Entropy of the hard-core lattice gas on the edge-decorated diamond lattice

The infinite edge-decorated diamond lattice has sites A to F in each cell (x,y,z). The bonds are A–B, A–F(0,0,−1), B–C, B–D, B–E(−1,0,0), C–F(0,−1,0), D–F, E–F and their translates, where a bare letter means cell 0. Each site holds n = 0 or 1 particles. The Boltzmann weight has a factor (1 − nᵢnⱼ) for each bond. Z sums these weights on a box of N sites with free boundaries. Bound p = lim (ln Z)/N, the entropy per site.

Bounds are rounded outwards (lower ones down, upper ones up), and the gaps between them come from the printed numbers.

Give the states 0, 1 independent probabilities (1/2, 1/2) on A, C, D and E; (1, 0) on B and F, which breaks no exclusion. No state has an entropy above p, so p ≥ 0.4620.

Order the sites by z, then y, then x, then letter, and write the weight as a product of one factor W per site, which depends on that site and on a few earlier ones, its shield. Summing over the last site turns its W into a number R(shield), and so on backwards, so each site multiplies Z by between min R and max R. Moving a positive factor from some sites in one W to their translates in another leaves p unchanged, and can make R more even. Each site is numbered 0, and its shield 1, 2, … is the first k of its list, but always includes those before the semicolon, with which it interacts.
A: F(0,0,−1); E(−1,0,0), F(0,−1,0), F(1,−1,0), F(0,1,−1), F(1,0,−1), F(−1,0,0), F(1,1,−1), F(2,−1,0), F(0,2,−1)
B: A, E(−1,0,0); F(0,−1,0), F(1,−1,0), F(0,1,−1), F(1,0,−1), F(−1,0,0), F(1,1,−1), F(2,−1,0), F(0,2,−1)
C: B, F(0,−1,0);
D: B; F(1,−1,0), F(0,1,−1), F(1,0,−1), F(−1,0,0), F(1,1,−1), F(2,−1,0), F(0,2,−1), F(−1,2,−1), F(0,−1,0)
E: D, F(1,−1,0), F(1,0,−1), F(0,1,−1), F(1,1,−1), F(2,−1,0), F(2,0,−1), F(−1,0,0), F(0,2,−1), F(−1,2,−1)
F: E, D; F(0,1,−1), F(−1,0,0), F(1,−1,0), F(0,2,−1), F(1,1,−1), F(−1,2,−1), F(0,−1,0), F(−1,1,−1)
States that break an exclusion within the shield cannot occur, and are left out.

With nothing moved, only the sites that interact with site 0 matter.
A: W = (1 − n₀n₁), so R(0) = 2, R(1) = 1.
B: W = (1 − n₀n₁)(1 − n₀n₂), so R(00) = 2, R(01) = R(10) = R(11) = 1.
C: W = (1 − n₀n₁)(1 − n₀n₂), so R(00) = 2, R(01) = R(10) = R(11) = 1.
D: W = (1 − n₀n₁), so R(0) = 2, R(1) = 1.
E: W = 1, and R = 2 always.
F: W = (1 − n₀n₁)(1 − n₀n₂), so R(00) = 2, R(01) = R(10) = R(11) = 1.
Hence 1 × 1 × 1 × 1 × 2 × 1 ≤ e^(6p) ≤ 2 × 2 × 2 × 2 × 2 × 2, and 0.115 ≤ p ≤ 0.694.

At k = 0, move factors from 1 of A to 0 of F; 1 of B to 0 of A; 2 of B to 0 of E; 1 of C to 0 of B; 2 of C to 0 of F; 1 of D to 0 of B; 2 of F to 0 of D and 1 of F to 0 of E.
A: W = (1 − n₀n₁) · (11/6)^n₁ · (11/13)^n₀, so R(0) = 1 + 11/13 = 24/13, R(1) = 11/6.
B: W = (1 − n₀n₁)(1 − n₀n₂) · (13/11)^(n₁ + n₂) · (12/17)^n₀ · (6/11)^n₀, so R(00) = 1 + 72/187 = 259/187, R(01) = R(10) = 13/11, R(11) = 169/121.
C: W = (1 − n₀n₁)(1 − n₀n₂) · (17/12)^(n₁ + n₂), so R(00) = 2, R(01) = R(10) = 17/12, R(11) = 289/144.
D: W = (1 − n₀n₁) · (11/6)^n₁ · (11/13)^n₀, so R(0) = 1 + 11/13 = 24/13, R(1) = 11/6.
E: W = (11/13)^(2n₀), and R = 1 + 121/169 = 290/169 always.
F: W = (1 − n₀n₁)(1 − n₀n₂) · (6/11)^n₀ · (12/17)^n₀ · (13/11)^(n₁ + n₂), so R(00) = 1 + 72/187 = 259/187, R(01) = R(10) = 13/11, R(11) = 169/121.
Hence 11/6 × 13/11 × 17/12 × 11/6 × 290/169 × 13/11 ≤ e^(6p) ≤ 24/13 × 169/121 × 289/144 × 24/13 × 290/169 × 169/121, and 0.405 ≤ p ≤ 0.522.

At k = 1, move factors from 1 of A to 0 of F; 1 of B to 0 of A; 2 of B to 0 of E; 1 of C to 0 of B; 2 of C to 0 of F; 1 of D to 0 of B; 1 of E to 0 of D; 2 of F to 0 of D; 1 of F to 0 of E and 1,2 of F to 0,1 of E.
A: W = (1 − n₀n₁) · (11/6)^n₁ · (11/13)^n₀, so R(0) = 1 + 11/13 = 24/13, R(1) = 11/6.
B: W = (1 − n₀n₁)(1 − n₀n₂) · (13/11)^(n₁ + n₂) · (12/17)^n₀ · (6/11)^n₀, so R(00) = 1 + 72/187 = 259/187, R(01) = R(10) = 13/11, R(11) = 169/121.
C: W = (1 − n₀n₁)(1 − n₀n₂) · (17/12)^(n₁ + n₂), so R(00) = 2, R(01) = R(10) = 17/12, R(11) = 289/144.
D: W = (1 − n₀n₁) · (11/6)^n₁ · (8/7)^n₀ · (8/11)^n₀, so R(0) = 1 + 64/77 = 141/77, R(1) = 11/6.
E: W = (11/13)^n₀ · (7/8)^n₁ · (8/11)^(n₀ − n₀n₁), and R = 1 + 8/13 = 21/13 always.
F: W = (1 − n₀n₁)(1 − n₀n₂) · (6/11)^n₀ · (12/17)^n₀ · (11/8)^(n₁ − n₁n₂ + n₂), so R(00) = 1 + 72/187 = 259/187, R(01) = R(10) = R(11) = 11/8.
Hence 11/6 × 13/11 × 17/12 × 141/77 × 21/13 × 11/8 ≤ e^(6p) ≤ 24/13 × 169/121 × 289/144 × 11/6 × 21/13 × 259/187, and 0.420 ≤ p ≤ 0.510.

At k = 3, move factors from 1 of A to 0 of F; 1 of B to 0 of A; 2 of B to 0 of E; 1 of C to 0 of B; 2 of C to 0 of F; 1 of D to 0 of B; 2 of F to 0 of D; 1 of F to 0 of E and 1,2 of C to 0,3 of B.
A: W = (1 − n₀n₁) · (9/5)^n₁ · (13/16)^n₀, so R(100) = R(101) = R(110) = R(111) = 9/5, and otherwise R = 29/16.
B: W = (1 − n₀n₁)(1 − n₀n₂) · (16/13)^(n₁ + n₂) · (1/2)^(n₀ − n₀n₃) · (8/15)^n₀, so R(000) = 1 + 4/15 = 19/15, R(001) = 1 + 8/15 = 23/15, R(110) = R(111) = 256/169, and otherwise R = 16/13.
C: W = (1 − n₀n₁)(1 − n₀n₂) · 2^(n₁ − n₁n₂ + n₂), and R = 2 always.
D: W = (1 − n₀n₁) · (15/8)^n₁ · (8/9)^n₀, so R(100) = R(101) = R(110) = R(111) = 15/8, and otherwise R = 17/9.
E: W = (13/16)^n₀ · (8/9)^n₀, and R = 1 + 13/18 = 31/18 always.
F: W = (1 − n₀n₁)(1 − n₀n₂) · (5/9)^n₀ · (1/2)^n₀ · (9/8)^(n₁ + n₂), so R(000) = R(001) = 1 + 5/18 = 23/18, R(110) = R(111) = 81/64, and otherwise R = 9/8.
Hence 9/5 × 16/13 × 2 × 15/8 × 31/18 × 9/8 ≤ e^(6p) ≤ 29/16 × 23/15 × 2 × 17/9 × 31/18 × 23/18, and 0.463 ≤ p ≤ 0.524.

Next, arbitrary moved factors are optimized for each side separately, the lower one by a local search. The upper bound is then the Markov entropy decomposition, which replaces the entropy per site by that of a site given its shield. Gaps are relative to Δ ≈ 0.485, the midpoint of the best bounds.
k | shield states | p ≥ | p ≤ | gap/Δ | time
0 | 17 | 0.469 | 0.519 | 10% | 0.1 s
1 | 18 | 0.476 | 0.506 | 6.2% | 0.1 s
2 | 24 | 0.483 | 0.496 | 2.7% | 0.2 s
3 | 44 | 0.48498 | 0.48528 | 0.062% | 0.2 s
4 | 84 | 0.485077 | 0.485176 | 0.020% | 0.3 s
6 | 324 | 0.485083 | 0.485101 | 0.0037% | 0.5 s
8 | 1,156 | 0.4850866 | 0.4850916 | 0.0010% | 3 s
10 | 4,612 | 0.4850870 | 0.4850887 | 0.00035% | 58 s

The Bethe approximation, 0.4850877, is not excluded by the bounds. At k = 6, the upper bound is 0.694 with nothing moved, 0.5190 with one-site factors, 0.485679 with pairs and 0.485101 with triples, as with all factors.

The local distribution that attains the k = 10 upper bound has, uncertified, ⟨nᵢ⟩ = 0.311, against 0.333 in the product state. With an added weight w^(nᵢ) for each site, the bounds on p are these.
w | product state ≥ | k = 6 ≥ | k = 6 ≤
4/5 | 0.391 | 0.419523 | 0.419538
7/8 | 0.418 | 0.444925 | 0.444941
10/11 | 0.430 | 0.456133 | 0.456150
1 | 0.462 | 0.485083 | 0.485101
11/10 | 0.494 | 0.515498 | 0.515516
8/7 | 0.507 | 0.528117 | 0.528135
5/4 | 0.540 | 0.558665 | 0.558682